Handy–Bessis bounds for the well x¹⁰ + x²

A particle on the whole line has H = p² + V, with V = x¹⁰ + x² and ħ = 2m = 1. Bound the lowest level, E₀.

Bounds, including derived ones, are rounded outwards (lower ones down, upper ones up). Widths come from the printed numbers.

The lowest state has no node, so μₜ = ∫xᵗψ dx are the moments of a positive measure. For a test function h, (H − E)h = R with
  R = −h″ + (x¹⁰ + x² − E)h.
At E = E₀, ∫Rψ dx = 0. Taking h = xᵗ for even t gives
  μₜ₊₁₀ + μₜ₊₂ − Eμₜ − t(t − 1)μₜ₋₂ = 0
With μ₀ = 1, in terms of E, μ₂, μ₄, μ₆ and μ₈,
  μ₁₀ = E − μ₂
  μ₁₂ = 2 + Eμ₂ − μ₄
  μ₁₄ = 12μ₂ + Eμ₄ − μ₆
  μ₁₆ = 30μ₄ + Eμ₆ − μ₈
  μ₁₈ = −E + μ₂ + 56μ₆ + Eμ₈

Their Hankel matrix must be positive. For instance,
  μ₆μ₁₀ − μ₈² = Eμ₆ − μ₂μ₆ − μ₈² ≥ 0
  μ₈μ₁₂ − μ₁₀² = −E² + 2Eμ₂ + 2μ₈ − μ₂² + Eμ₂μ₈ − μ₄μ₈ ≥ 0
Where that fails, some h has R > 0, which the integral above forbids at E₀. At E = 1.4,
  h = x⁴ − 5.5x² + 7.8
  h″ = 12x² − 11
  R = x¹⁴ − 5.5x¹² + 7.8x¹⁰ + x⁶ − 6.9x⁴ + 3.5x² + 0.08
R is positive, with minimum 0.080 at x = 0. As h > 0 too, the local energy E + R/h exceeds E, and E₀ > 1.4 (Barta).
At E = 1.8,
  h = x⁶ − 13x⁴ + 56x² − 64
  h″ = 30x⁴ − 156x² + 112
  R = x¹⁶ − 13x¹⁴ + 56x¹² − 64x¹⁰ + x⁸ − 14.8x⁶ + 49.4x⁴ − 8.8x² + 3.2
R is positive, with minimum 2.8 at x ≈ ±0.305. Here h changes sign at x ≈ ±1.33. Kept only where h < 0, so that hR < 0, the test function is a trial state of energy below E, so E₀ < 1.8.
At E = 1.57,
  h = x¹⁰ − 5.7x⁸ + 10.9x⁶ − 28x⁴ + 105.7x² − 134.7
  h″ = 90x⁸ − 319.2x⁶ + 327x⁴ − 336x² + 211.4
  R = x²⁰ − 5.7x¹⁸ + 10.9x¹⁶ − 28x¹⁴ + 106.7x¹² − 141.97x¹⁰ − 70.151x⁸ + 274.087x⁶ − 177.34x⁴ + 35.351x² + 0.079
R is positive, with minimum 0.079 at x = 0. Here h changes sign at x ≈ ±1.59, so E₀ < 1.57.
The table has the best bounds found as more moments are used, each with an exactly checked h. Diagonalization guides the search for E. The interval's width is relative to the first excitation energy, E₁ − E₀ ≈ 4.11.

moments up to | largest parity block | E₀ | width | seconds
x¹⁰ | 3 | ≥ −0.1 | — | 0.02
x¹² | 4 | ≥ −0.1 | — | 0.03
x¹⁴ | 4 | ≥ 1.44 | — | 0.03
x¹⁶ | 5 | [1.45, 1.71] | 0.063 | 0.03
x²⁰ | 6 | [1.47, 1.566] | 0.023 | 0.04
x²⁴ | 7 | [1.5426, 1.565] | 0.0055 | 0.05
x²⁸ | 8 | [1.5426, 1.5469] | 0.0010 | 0.06
x³² | 9 | [1.54615, 1.5469] | 1.8×10⁻⁴ | 0.07
x⁴⁰ | 11 | [1.5462594, 1.546283] | 5.7×10⁻⁶ | 0.1

Any positive factor may multiply both the measure and the test function, which changes the recursion. With moments up to x¹⁶, and factors scaled to the diagonalized state's size:

factor | E₀ | width
exp(−0.4x²) | [1.38, 1.81] | 0.10
exp(−x²) | [1.21, 1.66] | 0.11
exp(−3x²) | [1.31, 2.4] | 0.27
exp(−0.4x⁴) | [1.06, 1.70] | 0.16
exp(−x⁴) | [−3.2, 1.82] | 1.2
exp(−2x⁴) | ≤ 2.4 | —

None of these factors narrows the interval.

Let E* be the lowest level for odd states. With test functions x h,
  R = −h″ − 2x⁻¹h′ + (x¹⁰ + x² − E)h
  μₜ₊₁₀ + μₜ₊₂ − Eμₜ − t(t + 1)μₜ₋₂ = 0
  μ₁₀ = E − μ₂
  μ₁₂ = 6 + Eμ₂ − μ₄
  μ₁₄ = 20μ₂ + Eμ₄ − μ₆
At E = 5.3,
  h = x⁸ − 20x⁶ + 200x⁴ − 680x² + 750
  h′ = 8x⁷ − 120x⁵ + 800x³ − 1360x
  h″ = 56x⁶ − 600x⁴ + 2400x² − 1360
  R = x¹⁸ − 20x¹⁶ + 200x¹⁴ − 680x¹² + 751x¹⁰ − 25.3x⁸ + 234x⁶ − 900x⁴ + 354x² + 105
R is positive, with minimum 17 at x ≈ ±0.968. Also h > 0, so E* > 5.3.
At E = 5.9,
  h = x⁸ + 10x⁶ − 150x⁴ + 515x² − 541
  h′ = 8x⁷ + 60x⁵ − 600x³ + 1030x
  h″ = 56x⁶ + 300x⁴ − 1800x² + 1030
  R = x¹⁸ + 10x¹⁶ − 150x¹⁴ + 515x¹² − 540x¹⁰ + 4.1x⁸ − 281x⁶ + 980x⁴ − 579.5x² + 101.9
R is positive, with minimum 4.9 at x ≈ ±0.609. Here h changes sign at x ≈ ±1.52, so E* < 5.9.
Moments up to x⁴⁰ put E* in [5.659313, 5.659381], and E* − E₀ in [4.1130300, 4.1131216].